The best order of 6 unequal ions in a linear harmonic trap

6 classical particles move on the x axis: 2 of kind A (charge q = 1, trap energy x²), 2 of kind B (charge q = 1, trap energy 1.5x²), 1 of kind C (charge q = 3, trap energy 1.5x²) and 1 of kind D (charge q = 4, trap energy 1.5x²). A pair at distance r adds qq′/r. Find the order in the ground state, and enclose its energy E₀.

Bounds, including the cost of other orders, are rounded outwards (lower ones down, upper ones up), and the closest rival's energy down and its slack up. Percentages come from the printed bounds.

Clusters first. Write each trap energy as kx²/2. The k total 16, so Lagrange's identity bounds the trap energy below by Σ_pairs kk′r²/32, and each pair can be minimized alone.
pair | number | energy | best r | minimum
AA | 1 | (1/8)r² + 1/r | 1.587 | 0.9449
AB | 4 | (3/16)r² + 1/r | 1.387 | 1.0817
AC | 2 | (3/16)r² + 3/r | 2 | 2.2500
AD | 2 | (3/16)r² + 4/r | 2.201 | 2.7257
BB | 1 | (9/32)r² + 1/r | 1.211 | 1.2382
BC | 2 | (9/32)r² + 3/r | 1.747 | 2.5756
BD | 2 | (9/32)r² + 4/r | 1.923 | 3.1201
CD | 1 | (9/32)r² + 12/r | 2.773 | 6.4901
So E₀ ≥ 34.34. The sum of a triple's three such pair energies has the minimum (certified as below) ABA 3.330 (×2), AAC 5.893 (×1), AAD 6.845 (×1), ABB 3.715 (×2), ABC 6.188 (×4), ABD 7.196 (×4), CAD 11.943 (×2), BBC 6.825 (×1), BBD 7.915 (×1), CBD 12.422 (×2). Each pair lies in 4 triples, and dividing the total by 4 gives E₀ ≥ 35.95. The 15 clusters of 4, divided by 6, give 37.48. The 6 clusters of 5, divided by 4, give 38.84.

In a fixed order each pair energy is convex in x′ − x, so it lies above its tangent at trial positions, a constant force qq′/r². The particles then decouple. With G the net force on one from the others, minimizing kx²/2 − Gx gives E ≥ E_trial − Σ (kx − G)²/(2k) for that whole order. Take CABBAD at −1.92, −0.88, −0.3, 0.24, 0.82, 2.02. For each later particle, a row gives the distance, the pair energy and the force on that particle.
C₁ | 1.04, 2.8846, 2.774 | 1.62, 1.8519, 1.143 | 2.16, 1.3889, 0.643 | 2.74, 1.0949, 0.4 | 3.94, 3.0457, 0.773
A₂ | 0.58, 1.7241, 2.973 | 1.12, 0.8929, 0.797 | 1.7, 0.5882, 0.346 | 2.9, 1.3793, 0.476
B₃ | 0.54, 1.8519, 3.429 | 1.12, 0.8929, 0.797 | 2.32, 1.7241, 0.743
B₄ | 0.58, 1.7241, 2.973 | 1.78, 2.2472, 1.262
A₅ | 1.2, 3.3333, 2.778
particle | G | kx | slack
C₁ | −5.733 | −5.76 | 0.00012
A₂ | −1.818 | −1.76 | 0.00084
B₃ | −0.853 | −0.9 | 0.00037
B₄ | 0.634 | 0.72 | 0.0012
A₅ | 1.738 | 1.64 | 0.0024
D₆ | 6.032 | 6.06 | 0.00013
The rows' pair energies sum to 10.266 + 4.5845 + 4.4689 + 3.9713 + 3.3333, and the trap adds 13.3184. The minimum for CABBAD is therefore in [39.9373, 39.9424].

trial for CABBAD | lower | upper | gap/E₀
equal spacing 0.8 from −2, matched to the equilibrium | 23 | 43 | 50%
equilibrium rounded to 0.1 | 39.68 | 39.97 | 0.73%
equilibrium rounded to 0.01 | 39.9373 | 39.9424 | 0.013%
equilibrium rounded to 0.001 | 39.941929 | 39.942014 | 0.00021%
Measured from the final upper bound, the cluster bounds leave 14%, 10%, 6.2% and 2.8%.

The closest rival, CAABBD, taken at −1.97, −0.94, −0.37, 0.16, 0.72, 1.96, has the unbalanced forces 0.058, −0.035, −0.149, 0.144, 0.046, −0.055, so it can't go below its energy less its slack, 40.184 − 0.011 = 40.173. Certifying all 90 orders (up to reflection) at their equilibria, in interval arithmetic, took 0.1 s. The table has the lowest 14 and the highest two.
rank | order | spacings | E, at least
1 | CABBAD | 1.04, 0.58, 0.54, 0.59, 1.19 | 39.942006
2 | CAABBD | 1.02, 0.57, 0.54, 0.56, 1.23 | 40.183
3 | CABABD | 1.03, 0.58, 0.53, 0.55, 1.23 | 40.228
4 | CBBAAD | 1.07, 0.55, 0.54, 0.57, 1.18 | 40.249
5 | CBABAD | 1.07, 0.54, 0.53, 0.58, 1.19 | 40.260
6 | CBAABD | 1.06, 0.54, 0.53, 0.55, 1.22 | 40.559
7 | ACBBAD | 0.94, 0.90, 0.55, 0.59, 1.20 | 41.60
8 | ACABBD | 0.93, 0.88, 0.55, 0.56, 1.24 | 41.87
9 | ACBABD | 0.93, 0.90, 0.54, 0.55, 1.23 | 41.90
10 | ADBBAC | 1.02, 1.02, 0.55, 0.59, 1.04 | 42.64
11 | AACBBD | 0.66, 0.83, 0.83, 0.57, 1.25 | 42.81
12 | AABBCD | 0.67, 0.59, 0.54, 0.84, 1.55 | 42.97
13 | ADBABC | 1.02, 1.01, 0.55, 0.55, 1.07 | 42.98
14 | ADABBC | 1.01, 1.00, 0.55, 0.56, 1.08 | 42.99
89 | BAADCB | 0.54, 0.53, 0.86, 1.27, 0.78 | 50.85
90 | BACDAB | 0.54, 0.77, 1.25, 0.86, 0.54 | 51.36
The first equilibrium's energy is at most 39.942007. So 39.942006 ≤ E₀ ≤ 39.942007, and the ground state is CABBAD. Any inequivalent order costs at least 0.24 more, about 0.60% of E₀.